A particle in a convex hexagon

The vertices are A(1, 0), B(4, 0), C(7, 1), D(5, 4), E(1, 2) and F(0, 1). Bound the lowest eigenvalue λ of the continuum −∇² with hard walls.

Bounds are rounded outwards (lower ones down, upper ones up), and mean energies are rounded up. Gaps and errors come from the printed bounds.

Each side has a linear function d that vanishes on it, and a point's distance from it is d/|∇d|.

side | function | length | value at (4, 2) | length/distance
AB | d₁ = y | 3 | 2 | 3/2
BC | d₂ = 3y + 4 − x | √10 | 6 | 5/3
CD | d₃ = 23 − 3x − 2y | √13 | 7 | 13/7
DE | d₄ = x + 3 − 2y | 2√5 | 3 | 10/3
EF | d₅ = x + 1 − y | √2 | 3 | 2/3
FA | d₆ = x + y − 1 | √2 | 5 | 2/5

The area is S = 16.5, the perimeter P = 17.068, and the last column adds up to Q = 9.4238. As 8d₂ + d₃ + 11d₄ = 88, the inradius is R ≤ 88/(8√10 + √13 + 11√5) ≤ 1.645. With j = 2.4048255… the first zero of J₀, the classical inequalities for convex regions give:

name | inequality | bound
Hersch | λ ≥ (π/2R)² | 0.9118
Makai | λ ≥ (πP/4S)² | 0.6600
Faber–Krahn | λ ≥ πj²/S | 1.101
Pólya–Szegő | λ ≤ j²Q/2S | 1.652
Pólya | λ ≤ (πP/2S)² | 2.641

Next, |∇ψ|² = (1/14)(∂xψ − 3∂yψ)² + (1/6)(∂xψ − ∂yψ)² + (4/21)(2∂xψ + ∂yψ)². The longest chords in these directions are (11/10)×(1, −3) (between D and (61/10, 7/10)), (8/3)×(1, −1) (between C and (13/3, 11/3)) and (21/8)×(2, 1) (between F and (21/4, 29/8)). On a chord t×v, the squared derivative along v costs at least π²/t², so λ ≥ π²(50/847 + 3/128 + 256/9261) ≥ 1.086.

Barta's bound is the infimum of −∇²φ/φ for a positive φ. With φ = d₁^0.1 d₂^0.9 d₃^0.9 d₄^0.8 d₅^0.2 d₆^0.9 that ratio is

0.09/d₁² + 0.9/d₂² + 1.17/d₃² + 0.8/d₄² + 0.32/d₅² + 0.18/d₆² − 0.54/(d₁d₂) + 0.36/(d₁d₃) + 0.32/(d₁d₄) + 0.04/(d₁d₅) − 0.18/(d₁d₆) + 4.86/(d₂d₃) + 10.08/(d₂d₄) + 1.44/(d₂d₅) − 3.24/(d₂d₆) − 1.44/(d₃d₄) + 0.36/(d₃d₅) + 8.1/(d₃d₆) − 0.96/(d₄d₅) + 1.44/(d₄d₆).

Exact Bernstein coefficients on 16 triangles show it to be at least 0.991. At (3.6, 1.4), where d = (1.4, 4.6, 9.4, 3.8, 3.2, 4), it is 0.9937. This bound is below Faber–Krahn's.

Crouzeix–Raviart elements prove λ₂ ≥ 2.52, so Temple's bound is mean − variance/(2.52 − mean). The trial states are d₁d₂d₃d₄d₅d₆ times a polynomial. The mean energy and variance below belong to the polynomial that is best for Temple, and Rayleigh's upper bound has its own.

degree | terms | mean | variance | Temple | Rayleigh | gap/Rayleigh | time
0 | 1 | 1.638 | 1.45 | no bound | 1.638 | – | 7 ms
1 | 3 | 1.532 | 1.033 | 0.486 | 1.491 | 67% | 9 ms
2 | 6 | 1.639 | 0.7326 | 0.807 | 1.461 | 45% | 10 ms
4 | 15 | 1.647 | 0.616 | 0.941 | 1.432 | 34% | 20 ms
6 | 28 | 1.641 | 0.5275 | 1.040 | 1.424 | 27% | 30 ms
8 | 45 | 1.634 | 0.468 | 1.105 | 1.4212 | 22% | 50 ms

Lehmann–Goerisch with 711 quintic finite-element functions gives 1.418599 ≤ λ ≤ 1.418601. Measured from the latter, Temple's error at degree 8 is about 120 times Rayleigh's. At E, with 161.6°, ψ grows as r^1.11, but these polynomials as r².